An electron in a layer with an electric field and a magnetic field: hypervirial bounds

In effective atomic units, H = −½ d²/dz² + 0.02z + 0.005z² acts in the 1D continuum region 0 < z < 6, with ψ = 0 on both walls. The electric force is 0.02, towards the left wall. A magnetic field B = 0.1 lies in the plane of the walls, and the momentum along them centres its parabola at z = 0. Use moments of the density to locate E, the lowest level, and its force on the wall at z = R = 6, meaning −∂E/∂R at fixed potential.

Bounds, including intermediate ones, are rounded outwards (lower ones down, upper ones up), and the e at which the search starts is rounded down. Gaps come from the printed numbers.

With z = 6x and e = 72E, u = ψ obeys −u″ + Qu = eu, where Q = (216/25)x + (324/25)x². Let ∫u² dx = 1 and w = u′(1)². For g(0) = 0, the commutator with g∂ + ∂g gives ⟨Dg⟩ = g(1)w, where Dg = ½g‴ + 2(e − Q)g′ − Q′g. So
  g = x: w = 2e − (648/25)⟨x⟩ − (1296/25)⟨x²⟩
  g = x²: w = 4e⟨x⟩ − (216/5)⟨x²⟩ − (1944/25)⟨x³⟩
  g = x³: w = 6e⟨x²⟩ + 3 − (1512/25)⟨x³⟩ − (2592/25)⟨x⁴⟩
  g = x⁴: w = 8e⟨x³⟩ + 12⟨x⟩ − (1944/25)⟨x⁴⟩ − (648/5)⟨x⁵⟩
  g = x⁵: w = 10e⟨x⁴⟩ + 30⟨x²⟩ − (2376/25)⟨x⁵⟩ − (3888/25)⟨x⁶⟩
  g = x⁶: w = 12e⟨x⁵⟩ + 60⟨x³⟩ − (2808/25)⟨x⁶⟩ − (4536/25)⟨x⁷⟩
  g = x⁷: w = 14e⟨x⁶⟩ + 105⟨x⁴⟩ − (648/5)⟨x⁷⟩ − (5184/25)⟨x⁸⟩
  g = x⁸: w = 16e⟨x⁷⟩ + 168⟨x⁵⟩ − (3672/25)⟨x⁸⟩ − (5832/25)⟨x⁹⟩
If Dg > 0 inside and g(1) ≤ 0, the two sides have opposite signs, so no level has that e. Dg is linear in e, so checking two energies excludes all between. The windows below are placed knowing the levels, from local-energy bounds.

Since 0.02z + 0.005z² ≥ 0, and the lowest level without it is at least 0.137, E ≥ 0.1370. The search therefore starts at e = 9.

g = 3x − 15x² + 19x³ − 8x⁴ has g(1) = −1 and
  Dg = e(6 − 60x + 114x² − 64x³) + 57 − (4344/25)x + (12312/25)x² + (432/25)x³ − (33696/25)x⁴ + (5184/5)x⁵.
At e = 9 that is 111 − (17844/25)x + (37962/25)x² − (13968/25)x³ − (33696/25)x⁴ + (5184/5)x⁵, which stays above 8.3 on 0 < x < 1, coming closest near x = 0.36.
At e = 11 that is 123 − (20844/25)x + (43662/25)x² − (17168/25)x³ − (33696/25)x⁴ + (5184/5)x⁵, which stays above 0.74 on 0 < x < 1, coming closest near x = 0.37.
This excludes 9 ≤ e ≤ 11.

g = 4x − 13x² − 28x³ + 115x⁴ − 120x⁵ + 42x⁶ has g(1) = 0 and
  Dg = e(8 − 52x − 168x² + 920x³ − 1200x⁴ + 504x⁵) − 84 + (31908/25)x − (81144/25)x² + (130608/25)x³ − (150984/25)x⁴ − (17496/5)x⁵ + (348624/25)x⁶ − (190512/25)x⁷.
At e = 11 that is 4 + (17608/25)x − (127344/25)x² + (383608/25)x³ − (480984/25)x⁴ + (10224/5)x⁵ + (348624/25)x⁶ − (190512/25)x⁷, which stays above 1.3 on 0 < x < 1, coming closest near x = 0.71.
At e = 15 that is 36 + (12408/25)x − (144144/25)x² + (475608/25)x³ − (600984/25)x⁴ + (20304/5)x⁵ + (348624/25)x⁶ − (190512/25)x⁷, which stays above 0.1 on 0 < x < 1, coming closest near x = 0.37.
This excludes 11 ≤ e ≤ 15.

g = −3x² + 9x³ + 13x⁴ − 77x⁵ + 109x⁶ − 66x⁷ + 15x⁸ has g(1) = 0 and
  Dg = e(−12x + 54x² + 104x³ − 770x⁴ + 1308x⁵ − 924x⁶ + 240x⁷) + 27 + 156x − (10902/5)x² + (155724/25)x³ − 8874x⁴ + (203832/25)x⁵ − (6696/25)x⁶ − (280584/25)x⁷ + (287064/25)x⁸ − (17496/5)x⁹.
At e = 25 that is 27 − 144x − (4152/5)x² + (220724/25)x³ − 28124x⁴ + (1021332/25)x⁵ − (584196/25)x⁶ − (130584/25)x⁷ + (287064/25)x⁸ − (17496/5)x⁹, which stays above 1.2 on 0 < x < 1, coming closest near x = 0.26.
At e = 31 that is 27 − 216x − (2532/5)x² + (236324/25)x³ − 32744x⁴ + (1217532/25)x⁵ − (722796/25)x⁶ − (94584/25)x⁷ + (287064/25)x⁸ − (17496/5)x⁹, which stays above 0.48 on 0 < x < 1, coming closest near x = 0.20.
This excludes 25 ≤ e ≤ 31.

Local-energy bounds show that the lowest level is the only one between e = 15 and 25, with the next Δ ≈ 30.7 higher. For each degree of g, linear programs extend chains of excluded windows inwards from those two values until the steps become small, each aimed part of the way to the known level and checked exactly. On what is left, any g with g(1) = 1 puts w between the extremes of Dg.
degree | new windows | e ≥ | e ≤ | gap/Δ | w ≥ | w ≤ | seconds
4 | 0 | 15 | 25 | 0.33 | 0 | 23 | 0.05
6 | 5 | 15.6 | 22.0 | 0.21 | 7.7 | 16.9 | 0.1
8 | 13 | 17.03 | 17.66 | 0.021 | 10.09 | 10.99 | 0.3
10 | 13 | 17.327 | 17.402 | 0.0024 | 10.545 | 10.630 | 0.4
12 | 11 | 17.350 | 17.363 | 4.2e-4 | 10.569 | 10.587 | 0.4
14 | 18 | 17.35772 | 17.35806 | 1.1e-5 | 10.58005 | 10.58048 | 0.7
The best of these give 0.2410794 ≤ E ≤ 0.2410842, and the force w/(2R³) = w/432 lies between 0.02449085 and 0.02449186.

The eigenfunction has e ≈ 17.36, ⟨x⟩ ≈ 0.4548 and ⟨x²⟩ ≈ 0.2382 (uncertified), so the first relation reads w ≈ 34.72 − 11.79 − 12.35 ≈ 10.6.